How small can Th¹³⁺ be?

The thorium ion Th¹³⁺ has 77 electrons and a fixed nucleus, with H = Σᵢ(−½∇ᵢ² − 90/rᵢ) + W (continuum, nonrelativistic, atomic units), where W sums 1/rᵢⱼ over 2926 pairs. What do bounds on energies prove about ⟨Σrᵢ⟩, ⟨Σrᵢ²⟩ and ⟨Σ1/rᵢ²⟩ in an exact ground state, of energy E?

Bounds are rounded outwards (lower ones down, upper ones up), as are the two percentages that pin ⟨Σ1/rᵢ²⟩. The gap and percentages come from the printed numbers.

The Hartree–Fock determinant [Xe] 4f¹⁴ 5d⁹ ²D gives E ≤ −24316. So for an observable A and any number t, a lower bound L on H + tA gives, in the ground state, t⟨A⟩ ≥ L − E ≥ L + 24316. Smearing the 77 electrons to Gaussians of width s lowers their repulsion, and their difference from a screening charge (charges q shaped like exp(−r²/a²)) has a positive Coulomb energy. Dropping that square gives Onsager's inequality W ≥ Σᵢu(rᵢ) − D, with u(r) = maxₛ[Σq erf(r/√(a² + s²))/r − 1/(√(2π)s)] and D = ΣΣqq′/√(π(a² + a′²)). That leaves independent electrons, whose lowest levels we add up. At t = 0, (q, a) = (3.3, 0.022), (14.2, 0.081), (33.4, 0.25), (25.7, 0.63) gives D ≤ 8780.14 (the unrounded sum of self-energies near 197, 993, 1780, 418 and cross terms near 630, 496, 152, 2036, 648, 1429). At a few radii, with one term for each Gaussian and the smeared electron's self-energy last, adding the terms as rounded:

r | best s | u(r) | screened charge 90 − ru
0.01 | 0.012 | 141 + 195 + 150 + 46 − 33 = 499 | 85.0
0.03 | 0.017 | 96 + 185 + 150 + 46 − 23 = 454 | 76.4
0.1 | 0.036 | 33.0 + 126.3 + 141.8 + 45.6 − 11.1 = 335.6 | 56.4
0.3 | 0.084 | 11.0 + 47.3 + 99.3 + 42.5 − 4.7 = 195.4 | 31.4
1 | 0.32 | 3.30 + 14.20 + 33.38 + 24.53 − 1.25 = 74.16 | 15.8

Lower bounds on the filled levels of −½∇² − 90/r + u are 1s² −3566.22, 2s² −627.67, 2p⁶ −609.07, 3s² −164.96, 3p⁶ −155.47, 3d¹⁰ −137.16, 4s² −47.78, 4p⁶ −43.32, 4d¹⁰ −34.88, 4f¹⁴ −23.21, 5s² −16.57, 5p⁶ −14.80, 5d⁹ −11.63, so E ≥ −15932.37 − 8780.14 ≥ −24713. That gap, 397 or 1.6% of the upper bound's size, gets divided by t, so t can't be small, while a large t distorts the atom.

The virial theorem puts the kinetic energy at T ≤ 24713. Hardy's inequality gives ⟨Σ1/rᵢ²⟩ ≤ 8T ≤ 197704. Filling oscillator shells, 2 × 1.5 + 6 × 2.5 + 12 × 3.5 + 20 × 4.5 + 30 × 5.5 + 7 × 6.5 = 360.5, gives ⟨Σrᵢ²⟩ ≥ 360.5²/2T ≥ 2.6. Filling hydrogenic ones gives ⟨Σ1/rᵢ⟩ ≤ 2√((2/2 + 8/8 + 18/18 + 32/32 + 17/50)T) ≤ 655, so ⟨Σrᵢ⟩ ≥ 77²/655 ≥ 9.0. Adding tA to the one-electron potential, and refitting the screening, gives, around the best t:

A | t | L | ⟨A⟩
Σ1/rᵢ² | −0.015 | −25404 | ≤ 72534
Σ1/rᵢ² | −0.03 | −26203 | ≤ 62900
Σ1/rᵢ² | −0.07 | −29213 | ≤ 69958
Σ1/rᵢ² | 0.03 | −23560 | ≥ 25200
Σ1/rᵢ² | 0.07 | −22344 | ≥ 28171
Σ1/rᵢ² | 0.15 | −20550 | ≥ 25106
Σrᵢ | 70 | −22945 | ≥ 19.5
Σrᵢ | 150 | −21173 | ≥ 20.9
Σrᵢ | 300 | −18206 | ≥ 20.3
Σrᵢ² | 100 | −23553 | ≥ 7.6
Σrᵢ² | 200 | −22695 | ≥ 8.1
Σrᵢ² | 500 | −20857 | ≥ 6.9

With the term 200r², (q, a) = (2.6, 0.019), (9.5, 0.063), (20.3, 0.16), (44.8, 0.34) gives D ≤ 10660.32 and, per electron, the lower bounds 1s² −3520.36, 2s² −586.42, 2p⁶ −567.23, 3s² −125.76, 3p⁶ −116.21, 3d¹⁰ −97.90, 4s² −0.75, 4p⁶ 3.53, 4d¹⁰ 11.32, 4f¹⁴ 20.89, 5s² 60.44, 5p⁶ 62.44, 5g⁹ 65.57, so H + tA ≥ −12033.73 − 10660.32 ≥ −22695. Hence ⟨Σrᵢ²⟩ ≥ (−22695 + 24316)/200 ≥ 8.1. Compared with t = 0, this filling has 9 more in 5g, with 9 fewer in 5d.

With the term 150r, (q, a) = (2.5, 0.019), (10.8, 0.064), (26.4, 0.18), (37, 0.37) gives D ≤ 10592.26 and, per electron, the lower bounds 1s² −3515.86, 2s² −575.54, 2p⁶ −557.32, 3s² −107.50, 3p⁶ −98.58, 3d¹⁰ −81.66, 4s² 22.68, 4p⁶ 26.82, 4d¹⁰ 34.37, 4f¹⁴ 43.76, 5s² 79.14, 5p⁶ 81.17, 5d⁹ 84.58, so H + tA ≥ −10580.66 − 10592.26 ≥ −21173. Hence ⟨Σrᵢ⟩ ≥ (−21173 + 24316)/150 ≥ 20.9.

The term −0.03/r² lowers the effective l of s states to √(¼ − 0.06) − ½ = −0.064. Then (q, a) = (3.2, 0.02), (13.7, 0.077), (33, 0.24), (26.8, 0.62) gives D ≤ 8909.77 and, per electron, the lower bounds 1s² −4123.64, 2s² −684.68, 2p⁶ −622.52, 3s² −177.33, 3p⁶ −157.82, 3d¹⁰ −137.56, 4s² −51.00, 4p⁶ −43.85, 4d¹⁰ −34.88, 4f¹⁴ −22.99, 5s² −17.36, 5p⁶ −14.86, 5d⁹ −11.56, so H + tA ≥ −17292.62 − 8909.77 ≥ −26203. Hence ⟨Σ1/rᵢ²⟩ ≤ (−26203 + 24316)/(−0.03) ≤ 62900.

For comparison, per electron in the determinant's (not canonical) orbitals:

subshell | ⟨1/r²⟩ | ⟨r⟩ | ⟨r²⟩
1s | 16034 | 0.0168 | 0.000377
2s | 1815 | 0.0703 | 0.00580
2p | 607 | 0.0593 | 0.00426
3s | 424 | 0.175 | 0.0350
3p | 142 | 0.166 | 0.0320
3d | 83.2 | 0.144 | 0.0243
4s | 114 | 0.375 | 0.158
4p | 38.1 | 0.375 | 0.159
4d | 21.3 | 0.373 | 0.159
4f | 12.9 | 0.362 | 0.153
5s | 29.0 | 0.776 | 0.670
5p | 9.51 | 0.807 | 0.727
5d | 4.88 | 0.884 | 0.878
sum over all 77 | 42881 | 29.5 | 19.1

So ⟨Σ1/rᵢ²⟩, of which 1s supplies 75%, is pinned between 65% and 147% of the determinant's value. The bound on ⟨Σrᵢ⟩ reaches 71% (from T alone, 31%), and that on ⟨Σrᵢ²⟩, of which 5d supplies 41%, reaches 42% (from T alone, 14%). Neither gets an upper bound, since for t < 0 the energy is unbounded below.